Stability against breakup of charges (−1, +3, −1, −1, −1) of masses (1.5, 1, 1, 1, 1) in a plane

Five point charges move in a continuous plane, with H = Σ pᵢ²/2mᵢ + Σᵢ<ⱼ qᵢqⱼ/rᵢⱼ and ħ = 1. Particles 1 to 5 have charges −1, +3, −1, −1, −1 and masses 1.5, 1, 1, 1, 1. E is the bottom of the spectrum, at zero total momentum. No exclusion principle is imposed, as if identical particles were bosons or all had different internal states. Labels such as 12 name groups of particles. Is there a bound state, and by how much?

All bounds are rounded outwards (lower ones down, upper ones up), with T and the required −V rounded up. Percentages come from the printed numbers and, except the first trial function's, are rounded down.

By the HVZ theorem the continuum starts at the lowest breakup into two fragments. A trial energy proves binding only against lower bounds on those. A fragment with no attraction counts as 0, and a pair with attraction −g/r and ν = 1/mᵢ + 1/mⱼ has −2g²/ν. Triples are bounded below by a verified local energy (Barta) or by their pairs, and quadruples by a splitting into triples. Upper bounds come from Gaussians or from their own breakups. Rounded outwards:
12: g = 3, ν = 5/3, energy −10.8
23, 24, 25: g = 3, ν = 2, energy −9
123, 124, 125: [−16.8604, −16.8141], at least 55% below its pair 12
234, 235, 245: [−15.1788, −15.1372], at least 68% below its pair 23
1234, 1235, 1245: [−20.7233, −19.9982]
2345: [−19.1603, −18.5257]

The breakups, up to symmetry, are:
fragments | their charges | energy
1234 + 5 | 0, −1 | [−20.7233, −19.9982]
2345 + 1 | 0, −1 | [−19.1603, −18.5257]
123 + 45 | +1, −2 | [−16.8604, −16.8141]
234 + 15 | +1, −2 | [−15.1788, −15.1372]
345 + 12 | −3, +2 | −10.8
134 + 25 | −3, +2 | −9
1345 + 2 | −4, +3 | 0
The lowest is 1234 + 5.

A first trial function is exp(−Σ aᵢⱼrᵢⱼ²), with a₁₂ = 4.4, a₂₃ = a₂₄ = a₂₅ = 0.94 and the rest zero. Its kinetic energy is Σaν ≈ (4.4 × 5/3 + 3 × 0.94 × 2) ≈ 12.97. Each ⟨1/r⟩ is √(2π/Ω), where Ω is the pair's resistance in a network of conductances aᵢⱼ: Ω₁₂ = 0.2273, Ω₁₃ = Ω₁₄ = Ω₁₅ = 1.291, Ω₂₃ = Ω₂₄ = Ω₂₅ = 1.064, Ω₃₄ = Ω₃₅ = Ω₄₅ = 2.128. The potential energy is −3 × 5.258 + 3 × 2.206 − 9 × 2.430 + 3 × 1.718 ≈ −25.87. The total, about −12.90, is 38% short of −20.7233.

Sums of such Gaussians, symmetrized and with every aᵢⱼ locally optimized as a random search adds terms, under a growing cap on their widths, give in ball arithmetic the upper bounds U. Margins are relative, and rounded down.
Gaussians | U | margin below −20.7233 | below −19.9982 (no proof) | seconds
1 | −16.16 | −22.1% | −19.2% | 0.03
4 | −20.00 | −3.50% | 0.00900% | 0.2
12 | −20.79 | 0.321% | 3.95% | 0.9
35 | −20.9612 | 1.14% | 4.81% | 2.7
100 | −20.9875 | 1.27% | 4.94% | 8.2
300 | −20.9909 | 1.29% | 4.96% | 47

U first passes −20.7233 with 12 Gaussians. The system is bound, by at least 0.267. A separate splitting of H into triples gives E ≥ −23.245, so the binding energy is at most 3.25.

In the last trial state (⟨1/r⟩ is rounded so as to raise the energy, and ⟨r⟩ is uncertified):
pairs | qᵢqⱼ | ⟨1/r⟩ | ⟨r⟩ | ⟨r⟩ of the pair alone
12 | −3 | 6.2230 | 0.342 | 0.278
13, 14, 15 | +1 | 2.7990 | 0.635 | –
23, 24, 25 | −3 | 4.2612 | 0.539 | 0.333
34, 35, 45 | +1 | 2.2140 | 0.791 | –
Its potential energy is thus V ≤ −41.980, and its kinetic energy is found to be T ≤ 5.1929/m₁ + 10.051/m₂ + 2.4928/m₃ + 2.4928/m₄ + 2.4928/m₅. For other masses the same state, best dilated, gives E ≤ −V²/(4T). That proves binding if it's below each breakup whose fragments don't have opposite charges, since a 1/r tail binds any that do. For a fragment of three or more, lighter particles keep the lower bound, and ones f times as heavy at worst multiply it by f. For example:
change | T | E ≤ | those breakups ≥ | verdict
m₁ × 0.97 | 21.099 | −20.881 | −20.724 (1234 + 5) | bound
m₁ × 1.03 | 20.891 | −21.089 | −21.345 (1234 + 5) | undecided
m₂ × 0.97 | 21.303 | −20.681 | −20.724 (1234 + 5) | undecided
m₂ × 1.03 | 20.699 | −21.285 | −21.345 (1234 + 5) | undecided
m₃ × 0.97 | 21.069 | −20.911 | −20.724 (1234 + 5) | bound
m₃ × 1.03 | 20.919 | −21.061 | −21.345 (1234 + 5) | undecided
m₃, m₄ and m₅ × 0.97 | 21.223 | −20.759 | −20.724 (1234 + 5) | bound
m₃, m₄ and m₅ × 1.03 | 20.774 | −21.208 | −21.345 (1234 + 5) | undecided
At the original masses it's enough that −V ≥ 41.715 > √(4 × 20.992 × 20.7233). The repulsions add up to at most 15.04 and can only raise thresholds, so they could all be 1.7% stronger.